Weighted cluster bounds for the infinite-U Hubbard model on the simple cubic lattice at n = 1/2

Spin-½ electrons move on an infinite three-dimensional lattice, and the operators c are projected so that no site is doubly occupied. The bond vectors, in the lattice basis, are (1,0,0), (0,1,0), (0,0,1). Each site has six bonds.

  H = −Σ_bonds t T_ij,

with T_ij = Σ_σ (c†_iσ c_jσ + h.c.) and n_i = n_i↑ + n_i↓. Here t = 1. There are n = 1/2 electrons per site, and e is the ground-state energy per site. How well do clusters of 2 to 10 sites bound e from below?

Bounds are rounded outwards (lower ones down, upper ones up), and a tiny safety margin can shift even round values. Unless stated otherwise, gaps and percentages come from the printed numbers.

Single bonds. First write H as a sum of two-site operators h.
  3 per cell: h = −T_12. With N = 0 to 2 electrons the lowest levels are 0, −1 and 0.
A bond holds N = 1 on average, and that level lies on the levels' lower convex hull, so e ≥ 3 × [−1] = −3.0000.

Upper bounds come from trial states. Uncorrelated sites, filled at random, have energy 0. A Fermi sea with one fixed spin direction on each site (a net spin of 0.25 per site) gives e ≤ −1.0014. Separate rods holding 2/3 of the bonds, in matrix-product states of bond dimension 50, give e ≤ −0.8547. A gap is the distance from a lower bound to −1.0014, relative to the energy 1.0014 gained over the uncorrelated sites.

Anderson's clusters. Averaging a ground state over the lattice's symmetries keeps its energy and gives equivalent terms equal means. So if a cluster operator h has the same total coefficient, for each type of term, as one cell of H − μ Σ n_i, then e − 0.5μ = ⟨h⟩, which is at least the lowest level λ of h over all sectors of particle number and Sᶻ. Each bound has its own best μ, and a cluster's means refer to a mixture of the lowest states of h with the right density. The table gives the lower bound on e when each total is shared equally, and when the shares are optimized. Sites are named by position, so 100 is the site at (1,0,0).
row | sites | shape | bonds | largest sector | equal weights | optimized | gap | seconds
(a) | 000 001 010 | path | 2 | 6 | −2.1214 | −2.1214 | 112% | <0.1
(b) | 000 001 010 011 | 4-ring | 4 | 12 | −2.1214 | −2.1214 | 112% | <0.1
(c) | 000 001 010 100 | star | 3 | 12 | −2.0001 | −2.0001 | 99.7% | <0.1
(d) | 000 001 010 011 100 | 4-ring, one dangling site | 5 | 30 | −1.9124 | −1.8634 | 86% | <0.1
(e) | 001 010 011 012 021 | star | 4 | 30 | −1.7571 | −1.7571 | 75% | <0.1
(f) | 000 001 010 011 100 101 | two 4-rings | 7 | 90 | −1.8245 | −1.7455 | 74% | <0.1
(g) | 001 010 011 012 021 111 | star | 5 | 90 | −1.5875 | −1.5875 | 59% | <0.1
(h) | 000 001 010 011 100 101 110 | three 4-rings | 9 | 210 | −1.6486 | −1.6367 | 63% | 0.1
(i) | 011 101 110 111 112 121 211 | star | 6 | 210 | −1.4572 | −1.4572 | 46% | 0.2
(j) | 000 001 010 011 100 101 110 111 | six 4-rings | 12 | 560 | −1.5001 | −1.5001 | 50% | 0.1
(k) | 011 012 101 110 111 112 121 211 | 4-ring, four dangling sites | 8 | 560 | −1.6032 | −1.4572 | 46% | 0.6
(l) | 000 001 002 010 011 100 101 110 111 | six 4-rings, one dangling site | 13 | 1680 | −1.5163 | −1.4814 | 48% | 0.7
(m) | 010 011 012 101 110 111 112 121 211 | two 4-rings, three dangling sites | 10 | 1680 | −1.6152 | −1.4564 | 45% | 2
(n) | 000 001 002 010 011 012 100 101 110 111 | seven 4-rings | 15 | 4200 | −1.5355 | −1.4732 | 47% | 2
(o) | 010 011 012 021 101 110 111 112 121 211 | three 4-rings, two dangling sites | 12 | 4200 | −1.6236 | −1.4505 | 45% | 3
With equal weights (f), (h), (j), (k), (l), (m), (n) and (o) each lose to some smaller cluster. Optimized, (m) with 9 sites beats every equal-weight row. At equal size, optimized (c) beats (b), (e) beats (d), (g) beats (f), (i) beats (h), (k) beats (j), (m) beats (l) and (o) beats (n) despite having fewer bonds.

Number the sites as listed, from 1. Row (d) has bonds 12 13 15 24 34. Its optimized weights, at μ = 0.36, round to
  h = −1.7(T_12 + T_13)/2 − 0.79 T_15 − 0.51(T_24 + T_34)/2 − 0.07 n_1 − 0.17(n_2 + n_3)/2 − 0.1 n_4 − 0.02 n_5.
With 0, 1, 2, … electrons the lowest levels are about 0.00, −1.54, −2.043, −2.044, −1.76, −0.36. The proved minimum gives e ≥ −2.0443 + 0.36 × 0.5 = −1.8643. A separate certificate, not shown, has less rounded coefficients, and its own minimum over all particle numbers gives −1.8634.

Row (f) has bonds 12 13 15 24 26 34 56. Its optimized weights, at μ = 0.18, round to
  h = −0.87 T_12 − 1.97(T_13 + T_15 + T_24 + T_26)/4 − 0.16(T_34 + T_56)/2 − 0.12(n_1 + n_2)/2 − 0.06(n_3 + n_4 + n_5 + n_6)/4.
The levels are about 0.00, −1.32, −1.827, −1.835, −1.814, −1.41, −0.18. The proved minimum gives e ≥ −1.8355 + 0.18 × 0.5 = −1.7455.

Row (m) has bonds 12 15 23 26 37 46 56 67 68 69. In its certificate, at μ = 0.59, h is the sum over rows of the coefficient times the average of the operators.
operators | equal share | mean at equal shares (uncertified) | optimized coefficient, rounded
T_ij, total −3:
  T_12, T_23 | 1/5 | 0.56 | −0.01
  T_15, T_37 | 1/5 | 0.74 | −0.01
  T_26 | 1/10 | 0.35 | −0.51
  T_46, T_68, T_69 | 3/10 | 0.56 | −1.48
  T_56, T_67 | 1/5 | 0.38 | −0.99
n_i, total −0.59:
  n_1, n_3 | 2/9 | 0.52 | 0
  n_2 | 1/9 | 0.54 | −0.08
  n_4, n_8, n_9 | 1/3 | 0.45 | −0.26
  n_5, n_7 | 2/9 | 0.54 | −0.17
  n_6 | 1/9 | 0.50 | −0.08
The levels are about 0.00, −1.30, −1.738, −1.746, −1.752, −1.753, −1.751, −1.743, −1.724, −0.59. The proved minimum gives e ≥ −1.7531 + 0.59 × 0.5 = −1.4581. A separate certificate with less rounded coefficients gives −1.4564. Equal weights let ⟨T_15⟩ exceed ⟨T_26⟩ by 0.39, and the optimum brings both to about 0.49. Sites 1 and 3 end up nearly unused.

Reweighting (m) gains 0.1588, or 26% of its gap at equal weights. By the unrounded bounds of separate runs, reweighting only T_ij gives 80% of that gain and only n_i gives 4%.

Result: −1.4505 ≤ e ≤ −1.0014, a gap of 45%. The lower bound comes from row (o), by a separate certificate that is not shown.